Bounds on ground-state correlations in the spinless model with two repulsions on the diamond chain at n = 1/2

Spinless fermions move on an infinite one-dimensional lattice with sites A, B and C in each cell. Each cell's bonds, with the far end's cell offset in brackets, are of three types:
  α: A–B, A–C, B–A(1), C–A(1), with t = 1, V = 3
  β (farther pairs): B–C, with t = 0, V = 1.5
  γ (farther pairs): A–A(1), with t = 0, V = 1.5
Coordination numbers are 6 for A, and 3 for B and C.

  H = Σ_bonds [−t T_ij + V q_i q_j],

with T_ij = c†_i c_j + h.c. and q_i = n_i − ½. There are n = 1/2 fermions per site, or 3/2 per cell, and e is the ground-state energy per site. What can be proved about ⟨q(A0) q(B0)⟩ and ⟨T(A0,B0)⟩ and about other local means, in any ground state averaged over the translations and point symmetries of H? Sites are named by position, so B1 is site B of cell 1.

Bounds and proved ranges are rounded outwards (lower ends down, upper ends up), and a tiny safety margin can shift even round values. Percentages and ratios come from the printed numbers.

Averaging also over the particle–hole symmetry changes none of the means bounded here. The state's expectation values (moments) have the given density, and obey four more kinds of constraint. Minimizing and maximizing a mean over all symmetric moments that do so is a semidefinite program, whose dual certifies the range.

Positivity: ⟨O†O⟩ ≥ 0 for every O on one bond, and for all linear combinations of the following. Operators are taken from windows: those of radius 0 to 7, counted in bonds, around the site B0 hold 1, 4, 10, 16, 22, 28, 34 and 40 sites. The largest supplies c_i. That of radius 3 supplies n_i; c†_i c_j; c_i c_j; q_i c_j; q_i c_l. Here a pair i, j is a bond; l is two bonds from i. Adjoints are included. Positivity is also imposed for all O on the sites A0 B0 C0 A1 B1 C1 A2. These involve 829 moments and give e ≥ −1.026932.

Energy: a ground state lies below every trial state. Uncorrelated sites, filled at random, have energy 0. A Hartree–Fock state in a quadrupled cell (densities that differ by up to 0.68 on equivalent sites) gives e ≤ −0.877583. Matrix-product states of bond dimension 16 and 100 give e ≤ −0.857035 and −0.857697. Large domains of trial states with densities 1/3 and 2/3 give e ≤ −1.025811. So the moments' energy is held below −1.025811.

Stationarity: ⟨[H, O]⟩ = 0 for every number-conserving O. A search among O of low degree gave twelve independent equations with no new moments, raising the bound to −1.026725. An example follows.
O = q_k c†_i c_j − h.c., with i = B1, j = A1, k = C1, gives after merging equivalent terms
  −0.375⟨T(A1,B1)⟩ − 2⟨q(A1) q(B1)⟩ + 2⟨q(B1) q(C1)⟩ + ⟨q(A1) T(B1,C1)⟩ − ⟨q(B1) T(A1,A2)⟩ + ⟨q(B1) T(B0,C1)⟩ + ⟨q(C1) T(B0,B1)⟩ + 1.5⟨q(A1) q(B1) T(C1,A2)⟩ − ⟨T(A1,B1) T(C1,A2)⟩ − 1.5⟨q(A0) q(B1) T(A1,C1)⟩ − 3⟨q(B0) q(B1) T(A1,C1)⟩ − 3⟨q(B0) q(C1) T(A1,B1)⟩ = 0.
From the best trial state's unrounded means these terms are about −0.12703, 0.36262, 0.35422, −0.00840, 0.00792, −0.02769, −0.02769, −0.10130, −0.06350, 0.08781, −0.22848 and −0.22848, which cancel to five decimals. Without stationarity, the moments found at the lowest and highest ⟨q(A0) q(B0)⟩ make it 0.07 and −0.06.

Stability: the state is a ground state of H − μN for some chemical potential μ, so ⟨O†[H − μN, O]⟩ ≥ 0. This is imposed for linear combinations of one-site operators from the window of radius 3. Particle–hole symmetry allows μ = 0, so they may add or remove particles. For Hermitian O it is the sum rule ⟨[O, [H, O]]⟩ ≥ 0:
  O = q(A0) gives 4⟨T(A0,B0)⟩ ≥ 0.

The table has the proved ranges as constraints are added, and then as some are weakened again.
constraints | ⟨q(A0) q(B0)⟩ | ⟨T(A0,B0)⟩ | seconds
single bonds and energy | −0.2500 to −0.0163 | −0.1682 to 1.0000 | <0.1
positivity and energy | −0.1884 to −0.1728 | 0.3247 to 0.3554 | 8
+ stationarity | −0.1829 to −0.1790 | 0.3356 to 0.3432 | 8
+ stability | −0.1829 to −0.1790 | 0.3356 to 0.3432 | 9
all four, with the mean-field ceiling −0.877583 | −0.1844 to −0.0752 | 0.2327 to 0.4323 | 7
no energy ceiling | −0.1844 to −0.0400 | −0.0001 to 0.4399 | 7
no energy ceiling and no stability | −0.1844 to 0.2500 | −0.4264 to 0.4399 | 7
For ⟨q(A0) q(B0)⟩, stationarity narrows the range by 75%. With no ceiling it is 37 times as wide, and there stability cuts 67% of the range. For ⟨T(A0,B0)⟩, stationarity narrows the range by 75%. With no ceiling it is 58 times as wide, and there stability cuts 49% of the range.

With all constraints, the proved ranges are these, beside uncertified values.
mean | bonds apart | proved range | best trial state | mean field
⟨T(A0,B0)⟩ | 1 | 0.3356 to 0.3432 | 0.3388 | 0.4040
⟨T(A0,B1)⟩ | 2 | −0.060 to −0.039 | −0.047 | −0.099
⟨q(A0) q(B0)⟩ | 1 | −0.1829 to −0.1790 | −0.1813 | −0.0868
⟨q(A0) q(A1)⟩ | 1 | 0.1220 to 0.1276 | 0.1251 | −0.0020
⟨q(B0) q(C0)⟩ | 1 | 0.1727 to 0.1789 | 0.1771 | 0.0187
⟨q(A0) q(B1)⟩ | 2 | −0.1550 to −0.1477 | −0.1521 | 0.0378
⟨q(B0) q(C1)⟩ | 2 | 0.1781 to 0.1848 | 0.1826 | −0.0018
⟨q(A0) q(A2)⟩ | 2 | 0.116 to 0.135 | 0.125 | −0.044

The ranges prove, for instance, ⟨q(A0) q(A1)⟩ > ⟨q(A0) q(B0)⟩, ⟨q(B0) q(C0)⟩ > ⟨q(A0) q(B0)⟩, ⟨q(B0) q(C0)⟩ > ⟨q(A0) q(A1)⟩ and ⟨q(B0) q(C1)⟩ > ⟨q(A0) q(B1)⟩. They exclude the mean-field value of 8 of these means. The energy itself is known to 0.089% of the 1.025811 gained over the uncorrelated sites: −1.026725 ≤ e ≤ −1.025811.